Ground state of a quantum tree with four Dirichlet ends

The wires are AB, AC, BD, CF, DE, FG, FH, HI, HJ, AO, BO, CO, DO of length 1. On each, the Hamiltonian is −d²/dx². At an end marked O, ψ = 0. At the vertices A to J, ψ is continuous and its outgoing slopes add up to zero. Bound the lowest level λ₁.

Bounds are rounded outwards (lower ones down, upper ones up), and the tabulated energies are rounded up. Gaps come from the printed bounds.

The total length is 13, and cutting CF, DE, FG, FH, HI or HJ would isolate a part from O, so rearrangement onto an interval with one free end gives λ₁ ≥ π²/676 ≥ 0.0146.

The torsion function w solves −w″ = 1. Its vertex values, named after the vertices, obey Σ(own − neighbour's)/ℓ = Σℓ/2, summed over a vertex's wires, of lengths ℓ:

6A − 2B − 2C = 3
−2A + 6B − 2D = 3
−2A + 6C − 2F = 3
−2B + 6D − 2E = 3
−2D + 2E = 1
−2C + 6F − 2G − 2H = 3
−2F + 2G = 1
−2F + 6H − 2I − 2J = 3
−2H + 2I = 1
−2H + 2J = 1

So (A, B, C, D, E, F, G, H, I, J) = (110, 86, 181, 85, 106, 370, 391, 475, 496, 496)/42.

wire | ℓ | w, with x from the first end | maximum | ∫w | ∫w²
AB | 1 | 55/21 − x/14 − x²/2 | 55/21 at A | 29/12 | 5.869
AC | 1 | 55/21 + 46x/21 − x²/2 | 181/42 at C | 149/42 | 12.825
BD | 1 | 43/21 + 10x/21 − x²/2 | 2.161 at x = 10/21 | 89/42 | 4.492
CF | 1 | 181/42 + 5x − x²/2 | 185/21 at F | 93/14 | 45.816
DE | 1 | 85/42 + x − x²/2 | 53/21 at E | 33/14 | 5.578
FG | 1 | 185/21 + x − x²/2 | 391/42 at G | 64/7 | 83.614
FH | 1 | 185/21 + 3x − x²/2 | 475/42 at H | 71/7 | 103.400
HI | 1 | 475/42 + x − x²/2 | 248/21 at I | 163/14 | 135.578
HJ | 1 | 475/42 + x − x²/2 | 248/21 at J | 163/14 | 135.578
AO | 1 | 55/21 − 89x/42 − x²/2 | 55/21 at A | 39/28 | 2.513
BO | 1 | 43/21 − 65x/42 − x²/2 | 43/21 at B | 31/28 | 1.577
CO | 1 | 181/42 − 80x/21 − x²/2 | 181/42 at C | 47/21 | 6.558
DO | 1 | 85/42 − 32x/21 − x²/2 | 85/42 at D | 23/21 | 1.542

For a positive function, the least value of −w″/w is a lower bound (Barta), so λ₁ ≥ 1/max w ≥ 0.08467. As a trial state, w gives λ₁ ≤ ∫w/∫w² ≈ 65.49/544.9, at most 0.1202.

A bound on λ₂ comes from the trace of the Green function. Between vertices it is the inverse R of the conductance matrix, and 21R has the lower triangle

A: 10
B: 4 10
C: 5 2 13
D: 2 5 1 13
E: 2 5 1 13 34
F: 5 2 13 1 1 34
G: 5 2 13 1 1 34 55
H: 5 2 13 1 1 34 34 55
I: 5 2 13 1 1 34 34 55 76
J: 5 2 13 1 1 34 34 55 55 76

Setting ψ = 0 at all vertices lowers no level, and reduces Σ1/λₙ by T = Σℓ(Rᵤᵤ + Rᵤᵥ + Rᵥᵥ)/3 = (24 + 28 + 28 + 60 + 60 + 123 + 123 + 186 + 186 + 10 + 10 + 13 + 13)/63 = 96/7. It leaves the lowest levels π² and π². So 1/λ₁ ≤ T + 1/π², or λ₁ ≥ 0.07238, and 1/λ₂ ≤ T + 2/π² − 1/0.1202, or λ₂ ≥ 0.178.

The energy of w is 65.49/544.9 ≈ 0.1202, and its variance is 13/544.9 − 0.1202² ≈ 0.00941. Temple's bound is 0.1202 − 0.00941/(0.178 − 0.1202), which leaves nothing. Each further step solves −v″ = w and replaces w by v. The table gives its energy and variance, and Temple's bound both with λ₂ ≥ 0.178 and with λ₂ ≥ 0.623, which an exact count of levels proves.

step | upper | variance | lower, with 0.178 | with 0.623 | smaller gap/upper | time so far
1 | 0.1202 | 0.00941 | no bound | 0.1014 | 16% | <1 ms
2 | 0.107461 | 0.000195 | 0.10469 | 0.10708 | 0.35% | 2 ms
3 | 0.1071016 | 5.6×10⁻⁶ | 0.107022 | 0.107090 | 0.011% | 5 ms
4 | 0.1070910871 | 1.64×10⁻⁷ | 0.10708877 | 0.10709076 | 0.00031% | 7 ms